Delsarte–Yudin bounds for 51 axes on ℝP⁵ with the soft-core repulsion 1/(1 + (r/0.8)³)

N = 51 undirected axes in ℝ⁶ act as classical particles. Two at an angle θ have the distance r = sin θ. The energy E sums 1/(1 + (r/0.8)³) over all 1275 pairs, and E₀ is its minimum. Particles may coincide.

Bounds are rounded outwards (lower ones down, upper ones up). Gaps and the slack on the trial come from the printed bounds.

Write 1/(1 + (r/0.8)³) as f(t), with t = cos²θ. The zonal polynomials of ℝP⁵ are P₁ = (6t − 1)/5, P₂ = (80t² − 48t + 3)/35, P₃ = (112t³ − 120t² + 30t − 1)/21, P₄ = (2304t⁴ − 3584t³ + 1680t² − 240t + 5)/165, P₅ = (5632t⁵ − 11520t⁴ + 8064t³ − 2240t² + 210t − 3)/143, … By the addition theorem, each structure factor S_k = 1 + (2/51) Σ_pairs P_k(t) is a sum of squares. For h = Σ c_k P_k,
E = 1300.5 c₀ − 25.5 h(1) + Σ_pairs (f − h) + 25.5 Σ_(k≥1) c_k S_k,
so E₀ ≥ 1300.5 c₀ − 25.5 h(1) if h ≤ f and c₁, c₂, … ≥ 0. Numerically f = 0.416 + 0.458 P₁ + 0.183 P₂ + 0.0109 P₃ − 0.0294 P₄ − 0.0212 P₅ − 0.00939 P₆ + … The negative P₄ term rules out h = f.

Linear programs find h, and interval arithmetic proves h ≤ f. The dual optimum (uncertified) gives a particle w partners at each contact point t, and its first negative S_k shows the least degree worth trying next.
degree | t (w) with w ≥ 0.01 | f(t) | lower bound | next S_k ≤ −0.002 (k ≤ 14) | seconds
1 | 0.15 (50) | 0.395 | 503.83 | S₂ = −2.4 | 0.04
2 | 0 (21.2), 0.249 (28.4), 1 (0.42) | 0.339, 0.44, 1 | 512.596 | – | 0.02

The best of 300 descents has, numerically, 3 kinds of site (27 + 18 + 6), with t from 0 to 0.460. Its S_k start 0.00028, 0.0027, 0.46, 2.2, 0.17, 1.2. Its verified energy gives 512.596 ≤ E₀ ≤ 512.900. Random positions average 529.89, so the correlation energy (the amount that the upper bound saves) is 16.99. Relative to the correlation energy, the gap is 53% at degree 1 and 1.8% at 2.

A short certificate is exactly
h = 0.413759 + 0.43885 P₁ + 0.14739 P₂,
with h ≤ f proved on 22 subintervals. It has h(1) = 0.999999 against f(1) = 1, so E₀ ≥ 512.593. Its slack on the trial is 0.307. From unrounded values, the S_k supply 4.3% of that, including S₂ (3.3%). The table shares out the rest, assigning the trial's pairs to the nearest local minimum of f − h.
t | P₁, P₂ | f | h | pairs | share of slack
0 | −0.2, 0.086 | 0.338624 | 0.338622 | 612 | 12.2%
0.249 | 0.099, −0.114 | 0.440309 | 0.440307 | 663 | 83.5%
1 | 1, 1 | 1.000000 | 0.999999 | 0 | 0%

The same h gives E₀ ≥ 0.2068795N² − 0.4999995N for every N.
N | lower | trial's sites × occupancy | upper
49 | 472.217 | 1×2 + 47×1 | 472.509
50 | 492.198 | 1×2 + 48×1 | 492.488
51 | 512.593 | 51×1 | 512.900
52 | 533.402 | 52×1 | 533.738
53 | 554.624 | 53×1 | 554.981